A bulk donor with spin–orbit coupling along one axis, in a Zeeman field

In effective atomic units, H = ½p² + 0.2σ_yp_z − σ_z − 1/r, with Pauli matrices σ. Enclose E, the lowest level with L_z = m = 0 and even parity under z → −z combined with σ_z, in the 3D continuum.

Bounds are rounded outwards (lower ones down, upper ones up), and each ε up to which W ≥ 0 is proved is rounded down. Gaps and percentages come from the printed numbers.

Without the attraction, H₀ has the lowest band ½p² − √((0.2p_z)² + 1²). At its minimum the spin lies along the field, and the energy is E₀ = −1.

Absorbing the coupling into a matrix gauge field costs at most 0.04/2, so the diamagnetic inequality gives E ≥ −0.5 − 0.02 − 1 = −1.52. Giving 0.48p² to the attraction puts its lowest level in this sector, n = 1, at −0.5/0.96. Then the band of H₀ − 0.48p² starts at −1. Together, E ≥ −1.5209. From above, the trial function e^(−λr) with nℓ, spin = 1s, ↑ has ⟨H⟩ = 0.5λ² − λ − 1, and λ = 1 gives E ≤ −1.5.

To prove E ≥ ε, show that H − ε has no negative eigenvalue. For a share t of the kinetic energy, write H − ε = [t(p² + λ²)/2 − 1/r] + W. The bracket is diagonal in the Sturmians, which are Coulomb functions with the common exponent λ and ⟨1/r⟩ = 1. Its entries are tλn − 1, with n = radial nodes + ℓ + 1, so only the first few are negative. If W ≥ 0, then W ≥ WP(PWP)⁻¹PW for any projector P (Aronszajn), and with P on a few Sturmians that leaves a finite matrix. For one function φ, with w = ⟨s, Wφ⟩ on each Sturmian s, the determinant changes sign, so that one negative eigenvalue is lifted, if ⟨φ, Wφ⟩ + Σw²/(tλn − 1) < 0. Sturmians left out of a table have w = 0.

Take t = 0.96, λ = 1 and ε = −1.516. Then the band of H₀ − 0.48p² starts at −1. That is at least ε + tλ²/2 = −1.036, so W ≥ 0. For the single Sturmian φ with nℓ, spin = 1s, ↑,
  Wφ = [0.04/r + 1.016 + 0.2σ_yp_z − σ_z]φ.
The table has each operator's element between s and φ at λ = 1. By scaling, w is their sum with the weights 1.016, 0.2 and −1, plus 0.04 for s = φ.
s (nℓ, spin) | overlap | σ_yp_z | σ_z | w | tλn − 1 | w²/(tλn − 1)
1s, ↑ | 1 | 0 | 1 | 0.05600 | −0.04 | −0.07840
2s, ↑ | −√2/2 | 0 | −√2/2 | −0.01131 | 0.92 | 1.4e-4
2p, ↓ | 0 | −√2/2 | 0 | −0.1414 | 0.92 | 0.02173
The last column and ⟨φ, Wφ⟩ = 0.05600 add up to −5.3e-4 < 0. That lifts the bracket's only negative entry, so E ≥ −1.516.

Now P takes all Sturmians with n ≤ N. The upper bound is Rayleigh–Ritz's in the same shells, with its own λ, and both are checked in interval arithmetic.
N | functions | λ | t | lower | upper | gap/binding | seconds, given λ
1 | 1 | 1 | 0.96 | −1.516 | −1.5000 | 0.032 | 0.009
2 | 3 | 1.2 | 0.7 | −1.50491 | −1.50426 | 0.0013 | 0.009
3 | 6 | 1.2 | 0.7 | −1.504599 | −1.504547 | 1.0e-4 | 0.009
5 | 15 | 1.2 | 0.7 | −1.50456893 | −1.50456859 | 6.7e-7 | 0.009
The binding energy obeys 0.50456859 ≤ E₀ − E ≤ 0.50456893, and relative gaps use its lower end. The earlier lower bounds fall short of the best upper one by 3.1% (diamagnetic inequality), 3.2% (shared kinetic energy) and 2.3% (one-function projection).

Perturbation theory from −1/2 adds −1 at first order, and −0.02 (ℓ = 1) at second order. Its total, −1.5200, is below the best lower bound by 3.1% of the binding energy.

At N = 3 and λ = 1.2, a small t leaves more Sturmians with tλn < 1, and a large t makes W ≥ 0 fail sooner:
t | 1/(tλ) | W ≥ 0 is proved up to ε = | lower
0.07 | 11.9 | −1.0504 | none found
0.2 | 4.17 | −1.1440 | none found
0.4 | 2.08 | −1.2880 | −1.50470
0.7 | 1.19 | −1.5040 | −1.504599
0.84 | 0.992 | −1.6048 | −1.605

The best Ritz function's moments (uncertified), with the first trial's in brackets, are ⟨1/r⟩ ≈ 1.01 (1.00), ⟨r⟩ ≈ 1.49 (1.50), ⟨σ_yp_z⟩ ≈ −0.0462 (0) and ⟨σ_z⟩ ≈ 0.997 (1.00). The weights of ℓ = 0, 1 and 2 are 0.9982, 0.0017 and 3.4e-5.

Other levels, bounded the same way:
sector | level | lower | upper | level − E ≥ | ≤
m = 0, odd parity | 1 | −1.12836 | −1.12835 | 0.37620 | 0.37622
m = 1, even parity | 1 | −1.12595 | −1.12594 | 0.37861 | 0.37863
m = 1, odd parity | 1 | −1.05654 | −1.05653 | 0.44802 | 0.44804

The sector's lowest level of H + gσ_z is concave in g, and its slope is the mean ⟨σ_z⟩. So the chords between lower bounds at ±g and E ≤ −1.50456859 enclose that mean.
g | lower at g | lower at −g | mean ≥ | ≤
0.3 | −1.20587313 | −1.80374879 | 0.9956 | 0.9973
0.03 | −1.47467188 | −1.53447055 | 0.99655 | 0.99674
0.003 | −1.50157901 | −1.50755889 | 0.99652 | 0.99677